Is the ground state in a magnetic field rotationally symmetric?

(a) A particle in the plane has H = −∇² − BL + B²r²/4 + v, with L its angular momentum, B = 2 and v = r/4 + 1/r². Let E(m) be its lowest energy with L = m. Without a field the ground state has m = 0. Prove or refute that it still has.
(b) As in (a), with B = 6.
(c) As in (a), with B = 10.

Bounds are rounded outwards (lower ones down, upper ones up). Differences and percentages come from the rounded numbers as printed.

(a) For ψ = rᵐe^(imθ)f(r) with m ≥ 0, f is a radial function in 2m + 2 dimensions with V = v + B²r²/4 − mB, and E(−m) = E(m) + 2mB.

For m = 4, V = r² + r/4 − 8 + 1/r². Take f = φ = r⁴ e^(−4r), so that f′/φ = 4/r − 4. Averaging over the normalized φ², ⟨rⁿ⁺¹⟩/⟨rⁿ⟩ = (n + 18)/8, so ⟨1/r²⟩ = 4/17, ⟨1/r⟩ = 8/17, ⟨r⟩ = 9/4 and ⟨r²⟩ = 171/32. Then
  kinetic = ⟨16 − 32/r + 16/r²⟩ = 16 − 256/17 + 64/17 = 80/17
  potential = ⟨r² + r/4 − 8 + 1/r²⟩ = 171/32 + 9/16 − 8 + 4/17 = −1011/544
and E(4) ≤ 80/17 − 1011/544 = 1549/544 < 2.85.

For m = 0, V = r² + r/4 + 1/r². For real W(r), integrating ‖ψ′ + Wψ‖² by parts gives H = A†A + U, with A = d/dr + W and U = V + div W − W², where div W = W′ + W/r (it is enough to treat ψ that vanish near r = 0). As A†A ≥ 0, E(0) ≥ inf U, and a number lies under U if the difference can be written with no negative term. With W = ar, U = (1 − a²)r² + r/4 + 2a + 1/r², and inf U is largest near a = 0.745. For W = 2r/3,
  div W = 4/3 and W² = 4r²/9
  U = 5r²/9 + r/4 + 4/3 + 1/r²
  r²(U − 37/12) = 5r⁴/9 + r³/4 − 7r²/4 + 1 = (r − 11/10)²(5r²/9 + 53r/36 + 49/60) + 11r/720 + 71/6000 ≥ 0
so E(0) ≥ 37/12 > 3.08.

So the claim is false. Uncertified, the levels for m = 0 to 5 are 4.329, 3.194, 2.901, 2.816, 2.795 and 2.799. The proved E(0) − E(4) ≥ 3.08 − 2.85 = 0.23 is 15% of the numerical difference.

(b) For m = 5, V = 9r² + r/4 − 30 + 1/r². Take f = φ = r⁷ e^(−9r), so that f′/φ = 7/r − 9. Averaging over the normalized φ², ⟨rⁿ⁺¹⟩/⟨rⁿ⟩ = (n + 26)/18, so ⟨1/r²⟩ = 27/50, ⟨1/r⟩ = 18/25, ⟨r⟩ = 13/9 and ⟨r²⟩ = 13/6. Then
  kinetic = ⟨81 − 126/r + 49/r²⟩ = 81 − 2268/25 + 1323/50 = 837/50
  potential = ⟨9r² + r/4 − 30 + 1/r²⟩ = 39/2 + 13/36 − 30 + 27/50 = −8639/900
and E(5) ≤ 837/50 − 8639/900 = 6427/900 < 7.15.

For m = 0, V = 9r² + r/4 + 1/r². With W = ar, U = (9 − a²)r² + r/4 + 2a + 1/r², and inf U is largest near a = 2.14. For W = 2r,
  div W = 4 and W² = 4r²
  U = 5r² + r/4 + 4 + 1/r²
  r²(U − 17/2) = 5r⁴ + r³/4 − 9r²/2 + 1 = (r − 2/3)²(5r² + 27r/4 + 9/4) + r³/6 + r²/36 ≥ 0
so E(0) ≥ 17/2 = 8.5.

So the claim is false. Uncertified, the levels for m = 0 to 5 are 12.191, 8.698, 7.666, 7.259, 7.057 and 6.943. The proved E(0) − E(5) ≥ 8.5 − 7.15 = 1.35 is 26% of the numerical difference.

(c) For m = 5, V = 25r² + r/4 − 50 + 1/r². Take f = φ = r⁵ e^(−10r), so that f′/φ = 5/r − 10. Averaging over the normalized φ², ⟨rⁿ⁺¹⟩/⟨rⁿ⟩ = (n + 22)/20, so ⟨1/r²⟩ = 20/21, ⟨1/r⟩ = 20/21, ⟨r⟩ = 11/10 and ⟨r²⟩ = 253/200. Then
  kinetic = ⟨100 − 100/r + 25/r²⟩ = 100 − 2000/21 + 500/21 = 200/7
  potential = ⟨25r² + r/4 − 50 + 1/r²⟩ = 253/8 + 11/40 − 50 + 20/21 = −3601/210
and E(5) ≤ 200/7 − 3601/210 = 2399/210 < 11.43.

For m = 0, V = 25r² + r/4 + 1/r². With W = ar, U = (25 − a²)r² + r/4 + 2a + 1/r², and inf U is largest near a = 3.55. For W = 4r,
  div W = 8 and W² = 16r²
  U = 9r² + r/4 + 8 + 1/r²
  r²(U − 982/75) = 9r⁴ + r³/4 − 382r²/75 + 1 = (r − 3/5)²(9r² + 250r/27 + 25/9) + 967r³/540 ≥ 0
so E(0) ≥ 982/75 > 13.09.

So the claim is false. Uncertified, the levels for m = 0 to 5 are 20.148, 14.307, 12.554, 11.844, 11.478 and 11.261. The proved E(0) − E(5) ≥ 13.09 − 11.43 = 1.66 is 19% of the numerical difference.